Do 4fπ and 5gσ cross in NLi⁹⁺?

An electron in ℝ³ has H = −½Δ − 7/r_A − 3/r_B in atomic units, with A and B fixed R apart. In ξ = (r_A+r_B)/R and η = (r_B−r_A)/R, the level 4fπ has axial angular momentum m = 1, no node in ξ and 2 nodes in η, and 5gσ has m = 0, no node in ξ and 4 nodes in η (the names are those of the united atom). Are their energies E(R) ever equal?

Bounds are rounded outwards (lower ones down, upper ones up). The column "apart by at least" and the percentage come from the printed bounds.

4fπ starts from charge 10's 4f as −25/8 − (5/32)R². 2pπ, 3dπ and 4fπ never cross, so at large R they end at −49/8 (n = 2 on A), −49/18 (n = 3 on A) and −49/32 (n = 4 on A), 4fπ with parabolic numbers n₁ = 0, n₂ = 2. There it is about −49/32 − 3/R − 36/(7R²).
5gσ starts from charge 10's 5g as −2 − (8/165)R². 1sσ, 2pσ, 3dσ, 4fσ and 5gσ never cross, so at large R they end at −49/2 (n = 1 on A), −49/8 (n = 2 on A), −9/2 (n = 1 on B), −49/18 (n = 3 on A) and −49/32 (n = 4 on A), 5gσ with parabolic numbers n₁ = 0, n₂ = 3. There it is about −49/32 − 3/R − 54/(7R²).
These series put 4fπ lower at small R and 5gσ lower at large R.

With E = −2p²/R², 2r_Ar_B(H−E) is the sum of X = −∂(ξ²−1)∂ + m²/(ξ²−1) + p²(ξ²−1) − 10Rξ on ξ > 1 and Y = −∂(1−η²)∂ + m²/(1−η²) + p²(1−η²) − 4Rη on |η| < 1. 4fπ pairs X's lowest eigenvalue α with Y's third β, and 5gσ the lowest with the fifth. As α + β grows with p and vanishes at the level, a level is above a trial energy exactly when its α + β > 0 there. On Laguerre and Legendre series, X and Y are diagonal plus a sum of squares. Dropping the squares beyond a cut gives exact floors under α and β, and zeroing the coefficients beyond it gives ceilings.
At R = 3 and p = 3.7, 4fπ has α ≤ −22 and β ≤ 21, so α + β ≤ −1; 5gσ has α ≥ −26.6 and β ≥ 27.8, so α + β ≥ 1.2. So 4fπ < −2(3.7/3)² < 5gσ.
At R = 5 and p = 5.8, 4fπ has α ≥ −34.2 and β ≥ 35.6, so α + β ≥ 1.4; 5gσ has α ≤ −42 and β ≤ 41, so α + β ≤ −1. So 5gσ < −2(5.8/5)² < 4fπ.
Hence they cross between 3 and 5. At 5, cuts at N Laguerre and L Legendre terms give:
N | L | 5gσ | 4fπ | apart by at least | time
2 | 6 | [−5.27, −2.54] | [−2.65, −2.55] | overlap | 6 ms
2 | 8 | [−2.94, −2.79] | [−2.61, −2.57] | 0.18 | 6 ms
2 | 10 | [−2.858, −2.827] | [−2.588, −2.575] | 0.239 | 6 ms
3 | 12 | [−2.832, −2.830] | [−2.577, −2.576] | 0.253 | 8 ms

Bisecting [3, 5], with cuts that enclose each level to 1/30 of their difference before rounding:
R | 4fπ | 5gσ | lower | N, L (each the larger of the two levels')
4 | [−2.898, −2.897] | [−2.972, −2.970] | 5gσ | 3, 11
3.5 | [−3.08, −3.07] | [−2.94, −2.93] | 4fπ | 3, 10
3.8 | [−2.96742, −2.96740] | [−2.96766, −2.96765] | 5gσ | 4, 13
3.6 | [−3.039, −3.038] | [−2.952, −2.948] | 4fπ | 3, 10
3.7 | [−3.004, −3.002] | [−2.961, −2.960] | 4fπ | 3, 11
3.75 | [−2.986, −2.985] | [−2.965, −2.964] | 4fπ | 3, 11
3.78 | [−2.9746, −2.9744] | [−2.9667, −2.9665] | 4fπ | 3, 12
3.79 | [−2.9710, −2.9709] | [−2.9672, −2.9671] | 4fπ | 4, 12
A crossing lies in [3.79, 3.8], a range of 0.26%. The product RE falls as R grows, by the virial theorem, so the energy there is between 3.8×(−2.9675)/3.79 ≥ −2.976 and 3.79×(−2.9709)/3.8 ≤ −2.963, using long cuts for 4fπ's floor at 3.8 and its ceiling at 3.79.

There, uncertified, 4fπ has kinetic energy 1.62, ⟨ξ⟩ = 1.29 and ⟨η⟩ = −0.44 in its eigenfunctions of X and Y, and 5gσ has 3.17, 1.16 and −0.18, so the slopes differ by 1.55/3.79 ≈ 0.41.

Since RE falls, on a stretch [x, y] the difference 4fπ − 5gσ is at least (y × 4fπ's floor at y − x × 5gσ's ceiling at x)/y:
on [9.67, 10], (9.67×1.967 − 10×1.89)/10 ≥ 0.0120;
on [9.26, 9.67], (9.26×2.005 − 9.67×1.904)/9.67 ≥ 0.0159;
on [8.68, 9.26], (8.68×2.074 − 9.26×1.924)/9.26 ≥ 0.0200;
on [7.81, 8.68], (7.81×2.2 − 8.68×1.96)/8.68 ≥ 0.0194;
on [6.6, 7.81], (6.6×2.44 − 7.81×2.04)/7.81 ≥ 0.0219;
on [5.4, 6.6], (5.4×2.73 − 6.6×2.22)/6.6 ≥ 0.0136;
on [5, 5.4], (5×2.83 − 5.4×2.47)/5.4 ≥ 0.150.
That excludes a crossing from 5 to 10.